The mixture A₆B in a two-dimensional trap, with Gaussian forces

Six bosons A of mass 1 and one particle B of mass 6 move in ℝ², each with p²/2m + ½mx² (ħ = ω = 1). A pair at distance r has V = 0.2 exp(−r²/2.25) for AA and V = 0.2 exp(−r²/2.25) for AB. E is the ground-state energy.

Bounds, including those on the pairs' levels, are rounded outwards (lower ones down, upper ones up). The gap and percentages come from the printed numbers.

The total mass is 6 + 6 = 12. Post's identity makes H − 1 a sum of pair terms ½wp² + ½kr² + V, with k = mm′/12 and w = (m + m′)²/(12mm′). Bazley's projection certifies their levels.
pair | number | k | w | √(wk) | first order | level ≥
AA | 15 | 1/12 | 1/3 | 0.1667 | 0.1667 + 0.1059 | 0.2634
AB | 6 | 1/2 | 49/72 | 0.5833 | 0.5833 + 0.1317 | 0.7131
So E ≥ 1 + 15 × 0.2634 + 6 × 0.7131 = 9.2296.

The internal kinetic energy of A₆ can be reshared, since any normalized mix of pᵢ − P/N, pⱼ − P′/N′ and two species' relative momentum is conjugate to r, with P and P′ their total momenta. A share s from N bosons of total mass M gives like pairs w = 4s/M, and n unlike pairs √w = Σ√(s(N − 1)²/Mn) + √((M + M′)²/12MM′n). A gives 0.37 (was 1/2) to AA and 0.63 (was 1/2) to AB (0.19 s to optimize).
pair | w, rounded down | √(wk) | first order | level ≥
AA | 0.37 × 2/3 ≥ 0.24666 | 0.1434 | 0.1434 + 0.1133 | 0.2463
AB | [√(0.63 × 25/36) + √(1/18)]² ≥ 0.80486 | 0.6344 | 0.6344 + 0.1279 | 0.7604
Now E ≥ 1 + 15 × 0.2463 + 6 × 0.7604 = 9.2569.

From above take exp(−½Σar²), with a = 0.06 for AA and 0.46 for AB. A pair has ⟨r²⟩ = R and ⟨exp(−r²/2.25)⟩ = (1 + R/2.25)^(−1), where R is its resistance in a network of conductances a. Modes within A have stiffness 6 × 0.06 + 1 × 0.46 = 0.82. Energies are rounded up.
pair | R | (1/2)a(1/m + 1/m′) | (1/2)kR | ⟨V⟩ | all such pairs
AA | 2/0.82 ≈ 2.439 | 0.06000 | 0.10163 | 0.09597 | 3.86400
AB | (5/6)/0.82 + 1/2.760 ≈ 1.3786 | 0.26834 | 0.34465 | 0.12402 | 4.42206
With the centre of mass, E ≤ 9.2861.

So 9.2569 ≤ E ≤ 9.2861. The gap 0.0292 is 1.3% of the trial state's Σ|⟨V⟩| = 2.18, and resharing closed 48% of Post's. Gaussians of the unrounded widths overshoot the reshared levels by totals of 0.0280 for AA and 0.0011 for AB, leaving 0.0001 for the trial state's extra kinetic energy and rounding.

Changing only AB gives:
V for AB | A's share to AB | Post | reshared | upper
−0.2 exp(−r²/2.25) | 0.71 | 7.649 | 7.735 | 7.766
0.1 exp(−r²/2.25) | 0.65 | 8.843 | 8.881 | 8.911
0.4 exp(−r²/2.25) | 0.58 | 9.983 | 9.993 | 10.026